Free energy of a mixed-spin Heisenberg cluster of six sites

Quantum spins a, c of size 1 and b, d, e, f of size 3/2 have H = ΣJ S·S′ = a·b + a·e + b·c + c·d + 2 (b·f + d·e + d·f + e·f). With ħ and Boltzmann's constant 1, bound F = −T ln Z at T = 8.

Bounds are rounded outwards (lower ones down, upper ones up), and the gaps between them come from the printed numbers.

There are 3² × 4⁴ = 2304 states. With X = S(S + 1) = 2 and 15/4, the means mₙ of Hⁿ over them are m₁ = 0, m₂ = ΣJ²XX′/3 = (4×2×(15/4) + 4×4×(15/4)²)/3 = 85 and, with one triangle, def, m₃ = (2/3)ΣΠ(JX) − ΣJ³XX′/6 = (2/3)(3375/8) − 480/6 = 805/4. Exact integer traces give the next ones as 112225/6, 1292635/12, 17764735/3, 1298274005/24.

Adding angular momenta, a·(b + e) ≥ −4, c·(b + d) ≥ −4, 2 b·f ≥ −15/2 and 2 (d·e + d·f + e·f) ≥ −21/2, so H ≥ −26. Parallel spins give the ceiling 24.

Z/2304 is the mean over the spectrum of φ(x) = exp(−(1/8)x), whose derivatives alternate in sign. A Gauss, Radau or Lobatto rule replaces the spectrum by a few weighted nodes with the same first K moments. It fixes none, one or both of those two ends as nodes, and the others are the roots of an orthogonal polynomial. By Hermite's remainder it overestimates Z if it has a node at −26, and otherwise underestimates it.
K = 2: Radau gives (85/761) φ(−26) + (676/761) φ(85/26) ≈ 2.881 + 0.590, so F ≥ −71.895.
   Radau gives (576/661) φ(−85/24) + (85/661) φ(24) ≈ 1.3567 + 0.0064, so F ≤ −64.417.
K = 3: Lobatto gives (122/2255) φ(−26) + 0.862534 φ(−135/196) + 0.08336 φ(24) ≈ 1.39531 + 0.94009 + 0.00415, so F ≥ −68.739.
   Gauss, from the roots of 68x² − 161x − 5780, gives 0.5637 φ(−8.111) + 0.4363 φ(10.48) ≈ 1.5537 + 0.1177, so F ≤ −66.048.
K = 4: Radau, from the roots of 532488x² − 4007012x − 36283295, gives 0.0209839 φ(−26) + 0.66246 φ(−5.3092) + 0.316553 φ(12.834) ≈ 0.54118 + 1.28641 + 0.06364, so F ≥ −67.038.
   Radau, from the roots of 354288x² + 1696188x − 21136295, gives 0.3974 φ(−10.48) + 0.5624 φ(5.693) + 0.04015 φ(24) ≈ 1.473 + 0.276 + 0.002, so F ≤ −66.420.
K = 5: Lobatto, from the roots of x² − 0.11356x − 63.034, gives 0.010897 φ(−26) + 0.51038 φ(−7.8828) + 0.4488 φ(7.996) + 0.02990 φ(24) ≈ 0.2810 + 1.3672 + 0.1652 + 0.0015, so F ≥ −66.708.
   Gauss, from the roots of x³ − 4.2107x² − 210.08x + 156.66, gives 0.24158 φ(−12.948) + 0.5946 φ(0.7367) + 0.1638 φ(16.42) ≈ 1.2189 + 0.5423 + 0.0210, so F ≤ −66.562.
K = 6: Radau, from the roots of x³ − 10.5013x² − 162.742x + 585.298, gives 0.005341 φ(−26) + 0.349609 φ(−10.4448) + 0.5249 φ(3.149) + 0.1201 φ(17.80) ≈ 0.1377 + 1.2900 + 0.3541 + 0.0130, so F ≥ −66.619.
   Radau, from the roots of x³ + 5.302103x² − 164.5364x − 410.8613, gives 0.1571871 φ(−14.62936) + 0.553674 φ(−2.39570) + 0.26988 φ(11.723) + 0.01926 φ(24) ≈ 0.97858 + 0.74698 + 0.06234 + 0.00096, so F ≤ −66.591.

Twenty traces took 4 s. Gaps are relative to −T ln 2304 − F, which is 4.66 at the last row's midpoint.
K | F ≥ | F ≤ | gap
6 | −66.619 | −66.591 | 0.60%
7 | −66.6034 | −66.5986 | 0.10%
8 | −66.60068 | −66.59992 | 0.016%
9 | −66.60023 | −66.60012 | 0.0024%
10 | −66.600169 | −66.600154 | 0.00032%
11 | −66.6001594 | −66.6001577 | 3.6×10⁻⁵%
For the lower bound at K = 6, the bond-by-bond floor −40 gives −66.651, and the floor −22.51 from a certified diagonalization gives −66.613.

The susceptibility has χT = tr M²e^(−H/T)/Z, with M = ΣSᶻ. The same rules bound that trace, on the spectrum weighted by M², and it is divided by the opposite bound on Z. The mean of M² over all states is ΣX/3 = 19/3, that of M²H is (2/9)ΣJXX′ = 95/3, and higher powers of H give 26165/36, 55655/6, 7467625/36, 14266395/4. With K = 12:
T | F ≥ | F ≤ | χT ≥ | χT ≤
32 | −249.049 | −249.048 | 5.434 | 5.435
16 | −126.382 | −126.381 | 4.708 | 4.709
8 | −66.601 | −66.600 | 3.659 | 3.660
4 | −39.004 | −39.002 | 2.477 | 2.478
2 | −27.79 | −27.71 | 1.36 | 1.51